Kerr modes with frequency doubling on an infinite zigzag ladder

The a are boson annihilation operators, with no limit on the numbers n = a†a. H is the sum of h over all shifts of the site numbers by multiples of 2. Enclose the ground-state energy per cell, e₀, for
  (a) h = −2a₁†a₁ + a₁†²a₁² + 2a₂†²a₂² − (2a₁ + 4a₂ + a₂†²a₁ + 2a₃†²a₁ + a₃†²a₂ + a₄†²a₂ + h.c.)
  (b) h = −2a₁†a₁ + 4a₂†a₂ + 2a₁†²a₁² + 3a₂†²a₂² − (3a₁ + 3a₂ + 2a₂†²a₁ + a₃†²a₁ + 2a₃†²a₂ + 2a₄†²a₂ + h.c.)
  (c) h = −2a₁†a₁ + 4a₂†a₂ + 3a₁†²a₁² + 3a₂†²a₂² − (8a₁ + 4a₂ + 6a₂†²a₁ + 2a₃†²a₁ + 6a₃†²a₂ + 3a₄†²a₂ + h.c.)
  (d) h = 2a₁†a₁ + 2a₂†a₂ + 3a₁†²a₁² + 2a₂†²a₂² − (12a₁ + 3a₂ + 4a₂†²a₁ + a₃†²a₁ + 2a₃†²a₂ + a₄†²a₂ + h.c.)

(a) With |A|² = A†A, put each term that changes the n's into a square:
  (1/6)|3a₁ − 2a₂²|² = (3/2)a₁†a₁ + (2/3)a₂†²a₂² − (a₂†²a₁ + h.c.)
  (1/2)|4a₁ − a₃²|² = 8a₁†a₁ + (1/2)a₃†²a₃² − (2a₃†²a₁ + h.c.)
  (1/6)|6a₂ − a₃²|² = 6a₂†a₂ + (1/6)a₃†²a₃² − (a₃†²a₂ + h.c.)
  (1/2)|2a₂ − a₄²|² = 2a₂†a₂ + (1/2)a₄†²a₄² − (a₄†²a₂ + h.c.)
  (1/2)|−4 + a₁|² = 8 + (1/2)a₁†a₁ − (2a₁ + h.c.)
  (2/5)|−5 + 2a₂|² = 10 + (8/5)a₂†a₂ − (4a₂ + h.c.)
Since a†²a² = n(n − 1), what is left, up to shifts, is −18 and a function of each whole number n:
  (1/3)n₁(n₁ − 1) − 12n₁ ≥ −114, at n₁ = 18
  (5/6)n₂(n₂ − 1) − (48/5)n₂ ≥ −163/5, at n₂ = 6
The squares are nonnegative, so adding all this gives e₀ ≥ −823/5 = −164.6.

For an upper bound, take coherent states with α = (4, 2.5) in every cell, which replace each a and a† by its α. Then ⟨h⟩ = −2·16 + 256 + 2·39.0625 − 4·4 − 8·2.5 − 2·25 − 4·64 − 2·40 − 2·15.625 = −151.125.

Hence −164.6 ≤ e₀ ≤ −151.125, a gap of 8.9% of the trial energy's depth below the vacuum (at 0).

(b) Take
  |2a₁ − a₂²|² = 4a₁†a₁ + a₂†²a₂² − (2a₂†²a₁ + h.c.)
  (1/2)|2a₁ − a₃²|² = 2a₁†a₁ + (1/2)a₃†²a₃² − (a₃†²a₁ + h.c.)
  (2/3)|3a₂ − a₃²|² = 6a₂†a₂ + (2/3)a₃†²a₃² − (2a₃†²a₂ + h.c.)
  |2a₂ − a₄²|² = 4a₂†a₂ + a₄†²a₄² − (2a₄†²a₂ + h.c.)
  (3/10)|−5 + 2a₁|² = 15/2 + (6/5)a₁†a₁ − (3a₁ + h.c.)
  (3/2)|−2 + a₂|² = 6 + (3/2)a₂†a₂ − (3a₂ + h.c.)
What is left, up to shifts, is −27/2 and
  (5/6)n₁(n₁ − 1) − (46/5)n₁ ≥ −151/5, at n₁ = 6
  n₂(n₂ − 1) − (15/2)n₂ ≥ −18, at n₂ = 4
So e₀ ≥ −617/10 = −61.7.

For an upper bound, take coherent states with α = (2.4, 2) in every cell. Then ⟨h⟩ = −2·5.76 + 4·4 + 2·33.1776 + 3·16 − 6·2.4 − 6·2 − 4·9.6 − 2·13.824 − 4·11.52 − 4·8 = −51.6928.

Hence −61.7 ≤ e₀ ≤ −51.6928, a gap of 19% of the trial energy's depth below the vacuum (at 0).

(c) Take
  (3/2)|4a₁ − a₂²|² = 24a₁†a₁ + (3/2)a₂†²a₂² − (6a₂†²a₁ + h.c.)
  (1/2)|4a₁ − a₃²|² = 8a₁†a₁ + (1/2)a₃†²a₃² − (2a₃†²a₁ + h.c.)
  (3/2)|4a₂ − a₃²|² = 24a₂†a₂ + (3/2)a₃†²a₃² − (6a₃†²a₂ + h.c.)
  (3/4)|4a₂ − a₄²|² = 12a₂†a₂ + (3/4)a₄†²a₄² − (3a₄†²a₂ + h.c.)
  2|−4 + a₁|² = 32 + 2a₁†a₁ − (8a₁ + h.c.)
  (4/5)|−5 + a₂|² = 20 + (4/5)a₂†a₂ − (4a₂ + h.c.)
What is left, up to shifts, is −52 and
  n₁(n₁ − 1) − 36n₁ ≥ −342, at n₁ = 18
  (3/4)n₂(n₂ − 1) − (164/5)n₂ ≥ −3751/10, at n₂ = 22
So e₀ ≥ −7691/10 = −769.1.

For an upper bound, take coherent states with α = (4.2, 4.4) in every cell. Then ⟨h⟩ = −2·17.64 + 4·19.36 + 3·311.1696 + 3·374.8096 − 16·4.2 − 8·4.4 − 12·81.312 − 4·74.088 − 12·77.616 − 6·85.184 = −716.8944.

Hence −769.1 ≤ e₀ ≤ −716.8944, a gap of 7.3% of the trial energy's depth below the vacuum (at 0).

(d) Take
  (4/3)|3a₁ − a₂²|² = 12a₁†a₁ + (4/3)a₂†²a₂² − (4a₂†²a₁ + h.c.)
  (1/2)|2a₁ − a₃²|² = 2a₁†a₁ + (1/2)a₃†²a₃² − (a₃†²a₁ + h.c.)
  |2a₂ − a₃²|² = 4a₂†a₂ + a₃†²a₃² − (2a₃†²a₂ + h.c.)
  (1/3)|3a₂ − a₄²|² = 3a₂†a₂ + (1/3)a₄†²a₄² − (a₄†²a₂ + h.c.)
  (6/5)|−5 + 2a₁|² = 30 + (24/5)a₁†a₁ − (12a₁ + h.c.)
  |−3 + a₂|² = 9 + a₂†a₂ − (3a₂ + h.c.)
What is left, up to shifts, is −39 and
  (3/2)n₁(n₁ − 1) − (84/5)n₁ ≥ −279/5, at n₁ = 6
  (1/3)n₂(n₂ − 1) − 6n₂ ≥ −30, at n₂ = 9
So e₀ ≥ −624/5 = −124.8.

For an upper bound, take coherent states with α = (2.4, 2.8) in every cell. Then ⟨h⟩ = 2·5.76 + 2·7.84 + 3·33.1776 + 2·61.4656 − 24·2.4 − 6·2.8 − 8·18.816 − 2·13.824 − 4·16.128 − 2·21.952 = −111.328.

Hence −124.8 ≤ e₀ ≤ −111.328, a gap of 12% of the trial energy's depth below the vacuum (at 0).